Quantum bond vibrations in a C₁₅H₁₁⁺ skeleton with one four-membered ring, one five-membered ring and one six-membered ring

In a Su–Schrieffer–Heeger model without Coulomb terms, 14 π electrons in all, each of spin ½, move on 15 carbon atoms, bonded along 1–2–3–4–1, 3–5–6–7–8–9–5, 6–10–11–12–13–14–15–10. The one-electron matrix h has −t on each of the 17 bonds, and each t is the coordinate of its own untruncated oscillator, with the potential (t − 1)²/κ and the quantum ω. In units of an unstrained bond's hopping, κ = 0.8 and ω = 0.2. Enclose the ground energy E, counted from the free oscillators' zero-point energy.

Bounds are rounded outwards (lower ones down, upper ones up), and both terms of a bond's energy are rounded so as to lower it. The tables' gaps come from the printed numbers.

At t = 1, det(x + h) = x(x − 1)(x + 1)(x¹² − 16x¹⁰ + 95x⁸ − 2x⁷ − 258x⁶ + 18x⁵ + 316x⁴ − 48x³ − 142x² + 32x + 8). The occupied Hückel levels are −2.427, −2.091, −1.811, −1.196, −1.000, −0.811, −0.468, which before rounding give −19.610. A Lewis structure that doubles 1–4, 3–5, 6–7, 8–9, 10–15, 11–12, 13–14, at t = 1.8, gives E ≤ −7·2.8 = −19.6.

At any geometry the electrons' energy is at least −tr|X| − μ, with X = h − μ, and tr|X| ≤ tr(A + XA⁻¹X)/2 for every matrix A > 0. That is quadratic in the t's, so H lies above a set of softened harmonic oscillators. For μ = 0 and a diagonal A, each atom adds −A/2. A bond gains −ct², with c the mean of 1/A on its two atoms, and its ground energy is −c/(1 − κc) + (ω/2)(√(1 − κc) − 1).
A = 2.3, as in McClelland's bound, gives E ≥ −15·1.15 − 17(0.6667 + 0.0193) = −28.912. Better, take A = 2.2 on the eleven atoms with two bonds and 2.6 on the four atoms with three bonds:
eight bonds of type 2–2: c = 5/11, 1 − κc = 7/11, energy −0.7143 − 0.0203
six bonds of type 2–3: c = 60/143, 1 − κc = 95/143, energy −0.6316 − 0.0185
three bonds of type 3–3: c = 5/13, 1 − κc = 9/13, energy −0.5556 − 0.0168
So E ≥ −(11·2.2 + 4·2.6)/2 − 8·0.7346 − 6·0.6501 − 3·0.5724 = −28.7946.

From above, relaxing the bonds to t = 1 + κp, with p the bond order, moves the levels to −3.47, −3.07, −2.65, −1.77, −1.54, −1.20, −0.85, at an elastic cost of 4.793. From the unrounded levels, that determinant gives E ≤ −24.335, and mixing in states with one phonon and one electron–hole pair gives E ≤ −24.460 (40 ms). The unrounded levels' HOMO–LUMO gap goes from 0.468 to 0.854. The tables give upper minus lower bound relative to the upper bound's gain over Hückel, here 4.850. The choice A = |X|, with μ at the Fermi level, makes the inequality exact at one geometry. At the relaxed one its diagonal is 1.88, 1.57, 2.11, 1.57, 2.20, 2.16, 1.87, 1.96, 1.87, 2.31, 1.98, 2.05, 2.01, 2.05, 1.98. The first two rows are worked above, and the last bound is a separate certificate with a full matrix A.
A | E ≥ | gap
a number | −28.912 | 92%
by number of bonds | −28.7946 | 89%
|X| with every t ≈ 1.46 | no bound: the oscillators are unstable | undefined
|X| at the relaxed geometry | no bound: the oscillators are unstable | undefined
optimized (70 ms) | −25.034 | 12%

The optimized A leaves frequencies of 0.17 to 0.84 times ω. Against the determinant it loses 0.699, 13% of that in the potential's minimum and 87% in zero-point energy, while the phonon admixture gains 0.125. Uncertified:
bonds | Hückel p | relaxed t | mean t in the lower bound
1–2, 1–4 | 0.57 | 1.49 | 1.47
2–3, 3–4 | 0.41 | 1.28 | 1.30
3–5 | 0.62 | 1.58 | 1.50
5–6 | 0.45 | 1.31 | 1.32
5–9 | 0.51 | 1.35 | 1.38
6–7 | 0.68 | 1.61 | 1.52
6–10 | 0.40 | 1.27 | 1.32
7–8 | 0.57 | 1.38 | 1.44
8–9 | 0.73 | 1.64 | 1.56
10–11, 10–15 | 0.61 | 1.50 | 1.47
11–12, 14–15 | 0.68 | 1.54 | 1.54
12–13, 13–14 | 0.66 | 1.53 | 1.51

one change | range of relaxed t | E ≥, relaxed A | E ≥, optimized A | E ≤ | gap
ω = 0.03 | as above | unstable | −24.484 | −24.356 | 2.7%
ω = 0.3 | as above | unstable | −25.329 | −24.513 | 17%
ω = 0.5 | as above | unstable | −25.878 | −24.606 | 25%
ω = 1 | as above | unstable | −27.109 | −24.790 | 45%
κ = 0.1 | 1.04 to 1.07 | −20.305 | −20.302 | −20.216 | 14%
κ = 0.2 | 1.08 to 1.15 | −20.996 | −20.987 | −20.821 | 14%
κ = 0.3 | 1.11 to 1.23 | −21.685 | −21.666 | −21.426 | 13%
κ = 1.2 | 1.37 to 2.02 | unstable | −27.748 | −26.912 | 11%
κ = 1.5 | 1.43 to 2.31 | unstable | −29.803 | −28.771 | 11%